Glauber dynamics of a soft Widom–Rowlinson mixture on the square lattice

Every site of the square lattice (each site has 4 neighbours) has a particle A or B, or none (0). A configuration's weight has a factor 1/4 per bond that joins A to B and 1/2 per particle. At rate 1 each site is redrawn given the rest. Bound the generator's least nonzero decay rate Δ, for all large periodic systems whose sides are multiples of 6 cells.

All bounds and ranges are rounded outwards (lower limits down, upper ones up). The percentage width comes from the printed bounds.

Dobrushin's bound. A one-site difference between two coupled copies heals at rate 1. It spreads to a neighbour no faster than its influence, the total variation by which it changes that neighbour's law. So Δ ≥ 1 − Σ influence. Throughout, outside neighbours are treated as independent, even if shared or adjacent, which only adds cases. A site's law, as one neighbour (the partner) changes, with one row for each value of its odds, up to symmetry:
other neighbours | odds A:0:B without the partner | odds if the partner is A, 0, B | influence (decimals rounded up)
A0B | 1:8:1 | 4:32:1, 1:8:1, 1:32:4 | 3/37
AAB | 4:32:1 | 16:128:1, 4:32:1, 1:32:1 | 399/4930
000 | 1:2:1 | 4:8:1, 1:2:1, 1:8:4 | 3/13
A00 | 4:8:1 | 16:32:1, 4:8:1, 1:8:1 | 111/490
AA0 | 16:32:1 | 64:128:1, 16:32:1, 4:32:1 | 1596/7141
AAA | 64:128:1 | 256:512:1, 64:128:1, 16:128:1 | 0.2226
Here 1 − (4·3/13) gives Δ ≥ 1/13.

Pairs. Minus the generator is a sum H of projectors hₓ = 1 − (conditional average over site x), which commute unless adjacent, so H² ≥ H + Σ{h,h′} over bonds. Also {h,h′} ≥ −c(h + h′), with c the two sites' maximal correlation given the rest. The largest distinct values:
their odds without each other | joint weights | c²
1:2:1, 1:2:1 | [[4,8,1], [8,16,8], [1,8,4]] | 9/169
So the largest c equals the largest influence, and this gains nothing on Dobrushin.

The coefficient of h may depend on the other sites, which h leaves alone. An exact check shows {h,h′} + ah + a′h′ ≥ 0 with these a, listed by the site's odds without its partner, for partner A, 0, B:
64:128:1 → 0.208, 0.18, 0.672; 16:32:1 → 0.218, 0.182, 0.45; 4:32:1 → 0.054, 0.076, 0.208; 4:8:1 → 0.235, 0.186, 0.346; 1:8:1 → 0.154, 0.071, 0.154; 1:32:4 → 0.208, 0.076, 0.054; 1:8:4 → 0.346, 0.186, 0.235; 1:32:16 → 0.45, 0.182, 0.218; 1:128:64 → 0.672, 0.18, 0.208; 1:2:1 → 0.275, 0.208, 0.275
Over its bonds, a site's a add up, for example, to 2·0.182 + 2·0.235 = 0.834 amid AA00; 0.45 + 0.076 + 2·0.154 = 0.834 amid AA0B; 3·0.186 + 0.275 = 0.833 amid A000; 0.346 + 2·0.071 + 0.346 = 0.834 amid A00B; 4·0.208 = 0.832 amid 0000; 3·0.186 + 0.275 = 0.833 amid 000B; 2·0.235 + 2·0.182 = 0.834 amid 00BB. The largest possible sum is 0.834, so Δ ≥ 0.166.

Clusters. A semidefinite program shares the products in H² among the bonds and the connected sets of k sites, so that each set's Σb{h,h′} + Σah is ≥ 0 for every boundary. Then Δ ≥ 1 − Σa, summed over the sets that contain a site.
k | shapes | boundary cases | Δ ≥ (each a constant) | Δ ≥ (each a depends on the neighbours) | unknowns in the latter | seconds
2 | 1 | 55 | 0.0769 | 0.168 | 30 | 0.2
3 | 1 | 385 | 0.154 | 0.243 | 98 | 13
Without the positive products of non-neighbours, k = 3 gives 0.204.

Upper bound. Δ ≤ ⟨H²⟩/⟨H⟩ for any test function. Take Σεₓuₓ, with u = 1, 0, −1 on A, 0, B and ε of one sign. With dₓ = hₓuₓ, the ratio is 1 + 2Σ_bonds Re(ε*ε′)⟨dd′⟩/Σ_sites |ε|²⟨d²⟩. Each average lies between its extremes over all boundary conditions of a surrounding patch:
patch | ⟨d²⟩ | ⟨dd′⟩ | Δ ≤
8 sites (0.05 s) | 0.271 to 0.379 | −0.0723 to −0.0381 | 0.598
10 sites (0.1 s) | 0.276 to 0.343 | −0.0634 to −0.0391 | 0.545
12 sites (0.6 s) | 0.278 to 0.329 | −0.0576 to −0.0402 | 0.512
Per cell, the last is 1 + (−4·0.0402)/(0.329). So 0.243 ≤ Δ ≤ 0.512, a width of 53% of the upper bound.